Closed-form bounds for a 12-site piece of the square lattice in the Hubbard model

The sites, with one orbital each, lie on a square grid:

 1   2   3
 4   5   6
     7   8   9  10
    11  12

The 15 nearest-neighbour bonds are 1–2–3, 4–5–6, 7–8–9–10, 11–12, 1–4, 2–5, 3–6, 5–7, 6–8, 7–11 and 8–12. The Hamiltonian is H = −t Σ hᵢⱼ + U Σ nᵢ↑nᵢ↓, where hᵢⱼ = Σσ (c†ᵢσ cⱼσ + h.c.) hops along a bond. Here t = 1 and U = 3, so energies are in units of t.

We bracket E₀, the lowest energy of this finite lattice model with 12 electrons, from the bond graph and its spectrum. Working figures are rounded, while bounds come from interval arithmetic.

Bounds are rounded outwards (lower ones down, upper ones up), and working figures to the nearest. Gaps and percentages come from the printed bounds.

The graph is bipartite, with the six sites 1, 3, 5, 8, 10 and 11 on one sublattice and six on the other, so by Lieb's theorem the ground state has spin 0. Its adjacency matrix A has no zero eigenvalues, and the eigenvalues are ±x, where y = x² solves y⁶ − 15y⁵ + 70y⁴ − 125y³ + 90y² − 22y + 1 = 0. So x = 2.8455, 2.0050, 1.2102, 1, 0.6001 and 0.2413. Dropping the repulsion gives E₀ ≥ −2Σx ≥ −15.805.

Langer and Mattis's bound splits H − 9 by spin, into two copies of Tσ + 0.75Σsᵢ(nᵢσ − ½), where Tσ is one spin's hopping and sᵢ = 2nᵢ,−σ − 1 = ±1 is conserved. With s the diagonal matrix of those signs, each is at least −½tr√(A² + 0.5625 − 0.75(As + sA)). Changing sign on one sublattice reverses only the last term, so by concavity it can be dropped:
E₀ ≥ 9 − tr√(A² + 0.5625) ≈ 9 − 2(2.9427 + 2.1407 + 1.4238 + 1.2500 + 0.9605 + 0.7879) = −10.0112, and the certified bound is E₀ ≥ −10.012.

Counting closed walks avoids the eigenvalues. From tr A² = 30, Jensen's inequality gives E₀ ≥ 9 − 12√(5/2 + 0.5625) ≥ −12.000. The graph has 15 bonds, 27 two-bond paths, 49 three-bond paths, 11 three-armed stars, four 4-cycles, 16 tailed 4-cycles and three 6-cycles, so tr A⁴ = 2×15 + 4×27 + 8×4 = 170 and tr A⁶ = 2×15 + 12×27 + 6×49 + 12×11 + 48×4 + 12×16 + 12×3 = 1200. The Gauss rule with these moments of y = x² has nodes at the roots of 57y² − 465y + 355, 0.8525 and 7.3054, with weights 8.9363 and 3.0637. It can only overestimate √(y + 0.5625), whose fourth derivative is negative, so E₀ ≥ −10.224, which recovers 89% of the 1.988 that Jensen lost.

For upper bounds, let the two spins fill the negative levels of −A with opposite staggered potentials ±Δ. At Δ = 1, with ω = √(x² + Δ²), each eigenvalue ±x contributes −x²/ω to the hopping energy and Δ/ω to the total staggered moment.

x | eigenvalues | ω | x²/ω | Δ/ω
2.8455 | 2 | 3.0161 | 2.6845 | 0.3316
2.0050 | 2 | 2.2405 | 1.7943 | 0.4463
1.2102 | 2 | 1.5699 | 0.9329 | 0.6370
1.0000 | 2 | 1.4142 | 0.7071 | 0.7071
0.6001 | 2 | 1.1662 | 0.3088 | 0.8575
0.2413 | 2 | 1.0287 | 0.0566 | 0.9721

The hopping energy is −12.9684, and the moment per site is m = 0.65860. Each site's double occupancy is (1 − mᵢ²)/4, and uneven moments only lower the total, so this spin-density wave's repulsion is at most 9(1 − m²) ≈ 5.0962, and E₀ ≤ −7.872. A self-consistent unrestricted determinant reaches −7.900, with |n↑ − n↓| = 0.77 (10), 0.71 (12), 0.70 (4), 0.68 (1, 11), 0.67 (3), 0.64 (7), 0.63 (2), 0.62 (9), 0.61 (6), 0.56 (5) and 0.53 (8) on the sites in brackets.

The free determinant Φ can also be mixed with Σ(nᵢ↑ − ½)(nᵢ↓ − ½)Φ. Φ's bond orders pᵢⱼ = (sign A)ᵢⱼ are 0.496 (1–2), 0.708 (1–4), 0.718 (2–3), 0.217 (2–5), 0.497 (3–6), 0.449 (4–5), 0.365 (5–6), 0.662 (5–7), 0.588 (6–8), 0.099 (7–8), 0.632 (7–11), 0.451 (8–9), 0.579 (8–12), 0.872 (9–10) and 0.567 (11–12). Before rounding, they have Σp⁴ = 2.150 over all pairs and Σp³ = 3.000 over bonds. By Wick's theorem the new state has norm² v = (12 + 2×2.150)/16 = 1.019, and lies (15.804 + 2×3.000)/(4v) = 5.349 above Φ. This two-state mixture has about −6.804 + 2.6745 − √(2.6745² + 9v), and gives E₀ ≤ −8.169.

A product of singlets puts the two-electron ground state on 1–4, 2–5, 3–6, 7–11, 8–12 and 9–10 (1.5 − √6.25 = −1.0000 each). The other nine bonds average to zero, so E₀ ≤ −6.000.

With the two-state mixture, −10.012 ≤ E₀ ≤ −8.169, a gap of 23% of that state's binding energy from separate sites. Redoing the closed-form constructions at other U, with Δ retuned (to 0, the free determinant, for U ≤ 1), gives:

U | E₀ ≥ | ≤ spin-density wave | ≤ two-state mixture | ≤ product of singlets | gap to the best of these
0.5 | −14.433 | −14.304 | −14.351 | −10.593 | 0.57%
1 | −13.283 | −12.804 | −12.988 | −9.369 | 2.3%
2 | −11.439 | −9.956 | −10.480 | −7.416 | 9.2%
4 | −8.872 | −6.424 | −5.972 | −4.970 | 38%
8 | −5.973 | −3.581 | 2.365 | −2.832 | 67%
16 | −3.475 | −1.852 | 18.502 | −1.477 | 88%